How low can the lattice energy of rigid-ion SrZnO₂ be, over all crystal structures?

Ions are modelled as classical hard spheres with central point charges: Sr²⁺ of radius 1.2 Å, Zn²⁺ of radius 0.6 Å and O²⁻ of radius 1.4 Å. Two ions that don't overlap have the energy Z_i Z_j/r, with r in Å, so the unit is e²/(4πε₀ Å), about 14.4 eV. The radii only define a model, which needn't reproduce a real compound. Bound E₀, the infimum of the Ewald energy per formula unit over all periodic arrangements with the composition SrZnO₂, at any density and with any cell.

Bounds are rounded outwards (lower ones down, upper ones up), and the separate crystals' energies up. Gaps come from the printed bounds, as does the final percentage saved, which is rounded up.

Onsager spreads each charge over its ion's surface. By Newton's theorem no pair energy changes, and the total with the self-energies Z²/(2R) is a nonnegative field energy. So E₀ ≥ −(4/1.2 + 4/0.6 + 8/1.4)/2 ≈ −(3.3333 + 6.6667 + 5.7143)/2 ≥ −7.86. Shells of like sign may overlap, since that only lowers their repulsion. So the cations' shells can grow by δ if the anions' shrink by δ. The best δ solves 4/(1.2 + δ)² + 4/(0.6 + δ)² = 8/(1.4 − δ)², and δ = 0.3 gives E₀ ≥ −(4/1.5 + 4/0.9 + 8/1.1)/2 ≈ −(2.6667 + 4.4444 + 7.2727)/2 ≥ −7.192.

The contact distances are Sr–Sr 2.4, Sr–Zn 1.8, Sr–O 2.6, Zn–Zn 1.2, Zn–O 2, O–O 2.8, and the radius ratios are 0.86 and 0.43. Each structure type (or its antitype) below has its free parameters tuned within a range and is shrunk until ions touch. Only the nearest shells are listed.
type | O around Sr | O around Zn | touching, to 0.5% | volume (Å³) | E, at most
α-NaFeO₂ (c/a = 5.81) | 6 at 2.60, 6 at 4.04 | 6 at 2.10, 6 at 3.73 | Sr–O | 49.5 | −5.793
chalcopyrite (c/a = 1.5) | 4 at 2.60, 4 at 3.65 | 4 at 2.04, 4 at 4.00 | Sr–O | 70.2 | −5.749
γ-LiFeO₂ (c/a = 1.8) | 4 at 2.60, 2 at 2.64 | 2 at 2.01, 4 at 2.60 | Sr–O, Zn–O | 61.9 | −5.697
The first is R-3m (hexagonal axes) with a = 3.090 and c/a = 5.812, Sr at (0, 0, 0), Zn at (0, 0, 1/2), O at (0, 0, 0.228). Separate crystals, SrO (CsCl type, −2.711) + ZnO (rock salt type, −3.495), give −6.206, which is lower.
The α-NaFeO₂ type lies 1.399 above the better smearing bound. No shells overlap in it, so all of that is field energy.

More generally, replace each pair energy by a smooth h_ij(r) that is no larger beyond contact. If the matrix of Fourier transforms ĥ_ij(k) is positive semidefinite, the sum of h over all pairs and self-pairs is a sum of squares over k, so E₀ ≥ −[h_SrSr(0) + h_ZnZn(0) + 2h_OO(0)]/2. A semidefinite program takes h_ij as a Gaussian-smoothed pair energy plus a polynomial in r² times a Gaussian, and interval arithmetic verifies it. Its dual is the relaxed optimum, a set of neighbour shells (uncertified, and counted only above 0.02 neighbours) that no crystal need have. Gaps are relative to the best lattice energy found.
method | O touching Sr | O touching Zn | h_SrSr(0), h_ZnZn(0), h_OO(0) | lower bound | gap | seconds (per Gaussian width)
ionic radii | – | – | 3.333, 6.667, 2.857 | −7.86 | 27% | –
shifted radii | – | – | 2.667, 4.444, 3.636 | −7.192 | 16% | –
degree 3 | 8.55 | 9.2 | 2.452, 3.688, 3.560 | −6.630 | 6.8% | 1.3
degree 7 | 5.94 | 9.08 | 2.3944, 3.9157, 3.2944 | −6.450 | 3.9% | 1.5
degree 15 | 5.78 | 8.9 | 2.383, 3.920, 3.282 | −6.434 | 3.7% | 3.0
degree 23 | 5.78 | 8.9 | 2.383, 3.919, 3.282 | −6.433 | 3.7% | 7.2
So −6.433 ≤ E₀ ≤ −6.206.

nearest shells | relaxed optimum | α-NaFeO₂ type
Sr around Sr | 3.04 at 5.07, 11.8 at 6.09 | 6 at 3.09, 6 at 5.35
Zn around Sr | 6.12 at 3.11, 7.34 at 4.37 | 6 at 3.48, 6 at 4.66
O around Sr | 5.78 at 2.60, 15.6 at 4.61 | 6 at 2.60, 6 at 4.04
Zn around Zn | 6.61 at 2.37, 11.9 at 3.68 | 6 at 3.09, 6 at 5.35
O around Zn | 8.9 at 2.00, 24.7 at 3.88 | 6 at 2.10, 6 at 3.73
O around O | 10.7 at 2.83, 9.75 at 4.10 | 3 at 2.83, 6 at 3.09
Without the hard cores between like charges, the gap grows by less than a hundredth of itself.

So forming SrZnO₂ from the separate crystals above can save at most 3.7% of their lattice energy.